Three different atoms in a one-dimensional trap

Atoms A, B and C of masses 1, 1 and 6 move on a continuous line, each in a harmonic trap with ħ = ω = 1. Pairs repel by gδ(x − x′), with g(AB) = 0.5, g(AC) = 0.5 and g(BC) = 10. E is the second level of odd parity of the internal motion, without the centre of mass's ½.

Bounds are rounded outwards (lower ones down, upper ones up). Gaps come from the printed numbers.

In mass-scaled coordinates this is a plane oscillator, where a pair of reduced mass μ makes a δ line of strength γ = g√μ: 0.5√(1/2) = 0.35355 for AB, 0.5√(6/7) = 0.46291 for AC and 10√(6/7) = 9.2582 for BC. Each ordering fills a wedge of angle φ, with cos²φ = (1/2) × (6/7)/1² = 3/7 (49.11°) for BAC, cos²φ = (1/2) × (6/7)/1² = 3/7 (49.11°) for ABC and cos²φ = (6/7) × (6/7)/6² = 1/49 (81.79°) for ACB. Free levels are 2, 2, 4, 4, 4, 4, 6, 6, …, and hard cores on all three pairs give 1 + 180°/49.11° in BAC, so 2 ≤ E ≤ 4.666.

In the free states with (1, 0) and (0, 1) quanta along and across AB, √π V = 0.35355 × [[1, 0], [0, 0]] + 0.46291 × [[3/7, 0.4949], [0.4949, 4/7]] + 9.2582 × [[3/7, −0.4949], [−0.4949, 4/7]] ≈ [[4.520, −4.353], [−4.353, 5.555]], with eigenvalues 0.654 and 9.421, so first order estimates 2 + 9.421/√π = 7.315, beyond even the hard-core value.

Weinstein weakens each line by letting it act on only n Hermite modes. With G their free resolvent, each negative eigenvalue of 1/γ + G(ε) is a level lifted above ε. Take ε = 2.99 and the mode x exp(−x²/2), which leaves 1.49 for the motion across. On one line G = Γ(−0.495)/2Γ(0.005) = −0.0089. Between lines whose directions differ by θ, √π G = Σⱼ C(2j, j) 4⁻ʲ cos²ʲ⁻¹θ (cos²θ − 2j sin²θ)/(2j + 2 − ε):
AB and AC, θ = 49.11°: √(3/7) × [−1/0.99 − (5/14)/1.01 − (117/392)/3.01 − (135/784)/5.01 − 0.0892/7.01 + …], so the whole series gives G = −0.5607
AB and BC, θ = 49.11°: √(3/7) × [−1/0.99 − (5/14)/1.01 − (117/392)/3.01 − (135/784)/5.01 − 0.0892/7.01 + …], so G = −0.5607
AC and BC, θ = 180° − 81.79°: −√(1/49) × [−1/0.99 − (95/98)/1.01 − (573/19208)/3.01 − 0.000762/5.01 − 1.82×10⁻⁵/7.01 + …], so G = 0.1596.
On AB, AC and BC, 1/γ + G = [[2.8284 − 0.0089, −0.5607, −0.5607], [−0.5607, 2.1602 − 0.0089, 0.1596], [−0.5607, 0.1596, 0.1080 − 0.0089]], with eigenvalues −0.013, 1.84 and 3.24. Of two free levels under 2.99, one can stay, so E ≥ 2.99. At 3.04, [[2.863, −0.550, −0.550], [−0.550, 2.195, 0.160], [−0.550, 0.160, 0.143]] lifts zero of two, too few.

Rayleigh–Ritz with polynomials in each wedge's polar coordinates gives upper bounds. Gaps are relative to the shift from 2, about 1.02.
n | trial functions | lower | upper | gap | time
1 | 6 | 3.00 | 3.42 | 41% | 0.11 s
2 | 18 | 3.0191 | 3.0246 | 0.54% | 0.12 s
4 | 60 | 3.02023 | 3.02038 | 0.015% | 0.14 s
8 | 126 | 3.020352 | 3.020373 | 0.0021% | 0.19 s
16 | 270 | 3.0203697 | 3.0203730 | 0.00032% | 0.41 s
32 | 432 | 3.02037239 | 3.02037295 | 5.5×10⁻⁵% | 1.0 s
So 3.02037239 ≤ E ≤ 3.02037295. Eight modes give 2.897 without AB (whose trial ⟨V⟩ is 0.123), 3.019 without AC (whose trial ⟨V⟩ is 0.001) and 2.340 without BC (whose trial ⟨V⟩ is 0.114).

The same methods enclose the other low levels of this symmetry.
level | free | bounds (lower at n = 8) | all cores hard
lowest | 2 | [2.320673, 2.320676] | 1 + 180°/81.79° ≈ 3.201 in ACB
third | 4 | [4.144486, 4.144487] | 1 + 180°/49.11° ≈ 4.665 in ABC
fourth | 4 | [4.286828, 4.286836] | 3 + 180°/81.79° ≈ 5.201 in ACB
fifth | 4 | [4.906097, 4.906102] | 1 + 360°/81.79° ≈ 5.402 in ACB
sixth | 4 | [4.984376, 4.984448] | 3 + 180°/49.11° ≈ 6.665 in BAC

Scaling all couplings:
g(AB), g(AC), g(BC) | lower at n = 16 | upper
0.05, 0.05, 1 | 2.3841383 | 2.3841385
0.25, 0.25, 5 | 2.8512022 | 2.8512038
1, 1, 20 | 3.1969859 | 3.1969920
5, 5, 100 | 3.9402769 | 3.9402866